Lowest energy at 5 flux quanta per cell in a hexagonal lattice with plane group p31m

A spinless charge in the infinite plane has H = (−i∇ − A)² + V, with

V = 0.1 C₁ − 0.1 C₂ − 0.05 C₃
C₁ = cos(2x − y) + cos(x − 2y) + cos(x + y)
C₂ = sin(2x − y) − sin(x − 2y) − sin(x + y)
C₃ = cos(3x − 2y) + cos(3x − y) + cos(2x − 3y) + cos(2x + y) + cos(x − 3y) + cos(x + 2y)

The coordinates are the phases bᵢ·r of the cell's reciprocal basis, so ∇² = ∂x² + ∂x∂y + ∂y², with energies in units of ħ²b₁²/2m. Reciprocal vectors G = (h, j) have integer entries, and |G|² = h² + hj + j². Lengths are in units of 1/b₁. The field B = curl A is uniform, and B times the cell's area is 2π × 5. Bound the bottom E₀ of the spectrum.

Bounds are rounded outwards (lower ones down, upper ones up) unless marked ≈, and the factors exp(−X/2) and √(1 − exp(−X)) below are rounded up. Percentages come from the printed numbers.

The cell's area is 4π²/√0.75, so B ≈ 0.68916112, and without V the Landau levels are (2n + 1)B. Term by term V ≥ −(0.1×3 + 0.1×3 + 0.05×6) = −0.9, and subdividing the cell proves V ≥ v = −0.413. Hence E₀ ≥ B + v ≥ 0.2761. By the diamagnetic inequality, E₀ is also at least its value with no field, which plane waves put above −0.0114. To mix the two, let K = (−i∇ − A)² ≥ B and write H = 0.9K + (0.1K + V). The bracket is at least the bottom of −0.1∇² + V, which plane waves put above −0.1196. So E₀ ≥ 0.9B − 0.1196 ≥ 0.5006, better than either.

Let P project on the lowest Landau level. It turns a wave exp(iG·r) into exp(−X/2) times a unitary, with X = |G|²/2B. These are the waves of V and V²:

wave | G² | sum of coefficients' sizes ≤ | X | exp(−X/2) ≤
C₁ | 3 | 3 | 2.177 | 0.337
C₂ | 3 | 3 | 2.177 | 0.337
C₃ | 7 | 6 | 5.079 | 0.079
C₄ = cos x + cos y + cos(x − y) | 1 | 3 | 0.726 | 0.696
C₅ = cos 2x + cos 2y + cos(2x − 2y) | 4 | 3 | 2.90 | 0.235
C₆ = sin(3x − 2y) + sin(3x − y) − sin(2x − 3y) − sin(2x + y) − sin(x − 3y) − sin(x + 2y) | 7 | 6 | 5.08 | 0.079
C₇ = cos 3x + cos 3y + cos(3x − 3y) | 9 | 3 | 6.53 | 0.039
C₈ = cos(4x − 2y) + cos(2x − 4y) + cos(2x + 2y) | 12 | 3 | 8.71 | 0.013
C₉ = sin(4x − 2y) − sin(2x − 4y) − sin(2x + 2y) | 12 | 3 | 8.71 | 0.013
C₁₀ = cos(4x − 3y) + cos(4x − y) + cos(3x − 4y) + cos(3x + y) + cos(x − 4y) + cos(x + 3y) | 13 | 6 | 9.43 | 0.009
C₁₁ = sin(4x − 3y) + sin(4x − y) − sin(3x − 4y) − sin(3x + y) − sin(x − 4y) − sin(x + 3y) | 13 | 6 | 9.43 | 0.009
C₁₂ = cos 4x + cos 4y + cos(4x − 4y) | 16 | 3 | 11.6 | 0.004
C₁₃ = cos(5x − 3y) + cos(5x − 2y) + cos(3x − 5y) + cos(3x + 2y) + cos(2x − 5y) + cos(2x + 3y) | 19 | 6 | 13.8 | 0.002
C₁₄ = sin(5x − 3y) + sin(5x − 2y) − sin(3x − 5y) − sin(3x + 2y) − sin(2x − 5y) − sin(2x + 3y) | 19 | 6 | 13.8 | 0.002
C₁₅ = cos(5x − 4y) + cos(5x − y) + cos(4x − 5y) + cos(4x + y) + cos(x − 5y) + cos(x + 4y) | 21 | 6 | 15.2 | 0.001
C₁₆ = cos 5x + cos 5y + cos(5x − 5y) | 25 | 3 | 18.1 | 0.001
C₁₇ = cos(6x − 3y) + cos(3x − 6y) + cos(3x + 3y) | 27 | 3 | 19.6 | 0.001
C₁₈ = cos(6x − 4y) + cos(6x − 2y) + cos(4x − 6y) + cos(4x + 2y) + cos(2x − 6y) + cos(2x + 4y) | 28 | 6 | 20.3 | 0.001

So ‖PVP‖ ≤ 0.3×0.337 + 0.3×0.337 + 0.3×0.079 = 0.2259. Each wave leaks out of the level with amplitude √(1 − exp(−X)), so the squared coupling to higher levels is at most (0.3×0.942 + 0.3×0.942 + 0.3×0.997)² ≤ 0.7471. It's also at most ‖PV²P‖, and
V² = 0.0375 + 0.0025 C₁ + 0.02 C₂ − 0.0025 C₃ − 0.0075 C₄ − 0.01 C₅ − 0.005 C₆ + 0.02 C₇ + 0.0025 C₈ − 0.01 C₉ − 0.005 C₁₀ − 0.005 C₁₁ − 0.0075 C₁₂ − 0.005 C₁₃ + 0.005 C₁₄ + 0.0025 C₁₅ + 0.0025 C₁₆ + 0.0025 C₁₇ + 0.00125 C₁₈
makes that at most 0.0375 + 0.0075×0.337 + 0.06×0.337 + 0.015×0.079 + 0.0225×0.696 + 0.03×0.235 + 0.03×0.079 + 0.06×0.039 + 0.0075×0.013 + 0.03×0.013 + 0.03×0.009 + 0.03×0.009 + 0.0225×0.004 + 0.03×0.002 + 0.03×0.002 + 0.015×0.001 + 0.0075×0.001 + 0.0075×0.001 + 0.0075×0.001 ≤ 0.0902. The two blocks of H are at least B − 0.2259 ≥ 0.46326 and 3B + v ≥ 1.65448. The 2×2 matrix with that diagonal and squared coupling 0.0902 gives E₀ ≥ 0.3918, which is no improvement. From above, the level's Gaussian state damps each wave by exp(−X). Centred at (0, 4/3)π, where C₁ ≈ −1.500, C₂ ≈ 2.598 and C₃ ≈ 0, it gives E₀ ≤ 0.6427.

The unitaries for (1, 0) and (0, 1) commute up to exp(±2πi × 1/5), so they reduce to 5×5 clock and shift matrices, times phases exp(iθ₁) and exp(iθ₂). Now let P keep N levels. At each θ, Ritz's method gives an upper bound. Any E < (2N + 1)B + v is a lower one if no eigenvalue falls below it on subtracting [PV²P − (PVP)²]/[(2N + 1)B + v − E] (Schur). The best state's energy is stationary in θ, so a grid of half-spacing δ misses it by at most ½Σ|V(G)|(|h| + |j|)²δ² ≈ 4.06δ², an allowance that the lower bounds include.

N | (2N + 1)B + v | E₀ ≥ | E₀ ≤ | width/(B − E₀) | allowance for θ | time
1 | 1.65 | 0.5792 | 0.6122 | 37% | 0.00055 | 1.5 s
2 | 3.03 | 0.5968 | 0.6103 | 15% | 6.1×10⁻⁵ | 2.2 s
4 | 5.79 | 0.6005 | 0.6025 | 2.3% | 6.8×10⁻⁶ | 5.5 s
8 | 11.30 | 0.601105 | 0.601200 | 0.11% | 6.8×10⁻⁶ | 15 s
20 | 27.84 | 0.6011230 | 0.6011299 | 0.0078% | 6.8×10⁻⁶ | 42 s

So 0.6011230 ≤ E₀ ≤ 0.6011299, and the lattice lowers the energy by between 0.0880312 and 0.0880382. The lowest level's upper bound alone finds 87% of the proved 0.0880312. At other fields:

flux quanta | B | E₀ | B − E₀
0 | 0 | [−0.0114, −0.0113] | [0.0113, 0.0114]
3 | 0.413497 | [0.3537, 0.3540] | [0.0594, 0.0598]
5 | 0.68916112 | [0.6011230, 0.6011299] | [0.0880312, 0.0880382]
10 | 1.37832 | [1.2188, 1.2190] | [0.1593, 0.1596]